Bound states of a network with six attractive vertices and one lead

The wires are AB, AC, BC, CD, CE, EF, EG, GH, GI, HI of length 1. A half-infinite lead starts at F. A continuous ψ has the energy ∫ψ′² + Σαψ(vertex)², with α = −1 at A, B, D, F, H and I; α = 0 at C, E and G. Count the levels λ = −κ² below the continuum, and bound them.

Bounds on λ and κ are rounded outwards (lower ones down, upper ones up), and for the supersolution κ coth κℓ is rounded down and κ/sinh κℓ up. Percentages and factors come from the printed bounds, and are rounded up.

For given vertex values, named after the vertices, the least energy is approached with ψ linear on the wires and nearly constant on the leads:

A² + B² + 4C² + 3E² + 3G² + H² + I² − 2AB − 2AC − 2BC − 2CD − 2CE − 2EF − 2EG − 2GH − 2GI − 2HI
= (A − B − C)² + (H − G − I)² + 2(G − E/2 − I)² − 2(I + E/2)² + 3(E − C/3 − F/3)² − (1/3)(F + C)² + 3(C − 2B/3 − D/3)² − (4/3)(B + D/2)².

With three negative squares, there are exactly three negative levels. Only eight squares appear, so there is also a bounded solution at exactly zero energy.

Cutting every wire at its midpoint lowers all levels, and forcing ψ = 0 at a vertex's neighbours raises the lowest. Either way, each attractive vertex is left at the centre of a star, whose κ solves one equation.

vertex | cut star | pinned star
A, B, H, I | κ[2 tanh(κ/2)] = 1, κ ≤ 1.044 | unbound: Σ1/ℓ = 2 ≥ 1
D | κ[tanh(κ/2)] = 1, κ ≤ 1.544 | unbound: Σ1/ℓ = 1 ≥ 1
F | κ[1 + tanh(κ/2)] = 1, κ ≤ 0.739 | unbound: Σ1/ℓ = 1 ≥ 1

So λ₁ ≥ −2.39. No pinned star binds, though the network does.

For given vertex values, the least energy plus κ²∫ψ² is a quadratic form. Its matrix Q has the diagonal α + κ×(leads) + Σκ coth κℓ and the off-diagonals −κ/sinh κℓ. At κ = 0.95, (κ coth κℓ, κ/sinh κℓ) is (1.284, 0.865) for ℓ = 1. Rounded down and applied to (21, 21, 17, 52, 6, 5, 4, 5, 5), Q gives

A: 1.568×21 − 0.865×(21 + 17) = 0.058
B: 1.568×21 − 0.865×(21 + 17) = 0.058
C: 5.136×17 − 0.865×(21 + 21 + 52 + 6) = 0.812
D: 0.284×52 − 0.865×17 = 0.063
E: 3.852×6 − 0.865×(17 + 5 + 4) = 0.622
F: 1.234×5 − 0.865×6 = 0.98
G: 3.852×4 − 0.865×(6 + 5 + 5) = 1.568
H: 1.568×5 − 0.865×(4 + 5) = 0.055
I: 1.568×5 − 0.865×(4 + 5) = 0.055

Such a positive vector with no negative row (a supersolution) makes Q positive semidefinite, so λ₁ ≥ −0.9025. In general Q has one negative pivot for each level below −κ². Take the pivots from A to I.

At κ = 0.942 they are 1.56, 1.08, 2.95, 0.026, 1.08, 0.527, 2.23, 1.22, 0.040, and at 0.941 the negative one is I's −1.0, so −0.8874 ≤ λ₁ ≤ −0.8854.
At κ = 0.786 they are 1.40, 0.810, 1.47, −0.359, 3.90, 0.774, 3.33, 1.15, 0.0013, and at 0.785 the negative ones are D's −0.36 and I's −0.0022, so −0.6178 ≤ λ₂ ≤ −0.6162.
At κ = 0.284 they are 1.05, 0.129, −25.0, 0.066, 3.10, −0.0037, 29.5, 1.02, 0.0015, and at 0.283 the negative ones are C's −25, F's −0.0050 and I's −0.041, so −0.08066 ≤ λ₃ ≤ −0.08008.

Against those upper bounds, κ² of the deepest cut stars overstates the binding energies by at most a factor of 2.7, 77% and a factor of 14, and the supersolution, with κ set just above the numerical ground state's, overstates the first by at most 2.0%.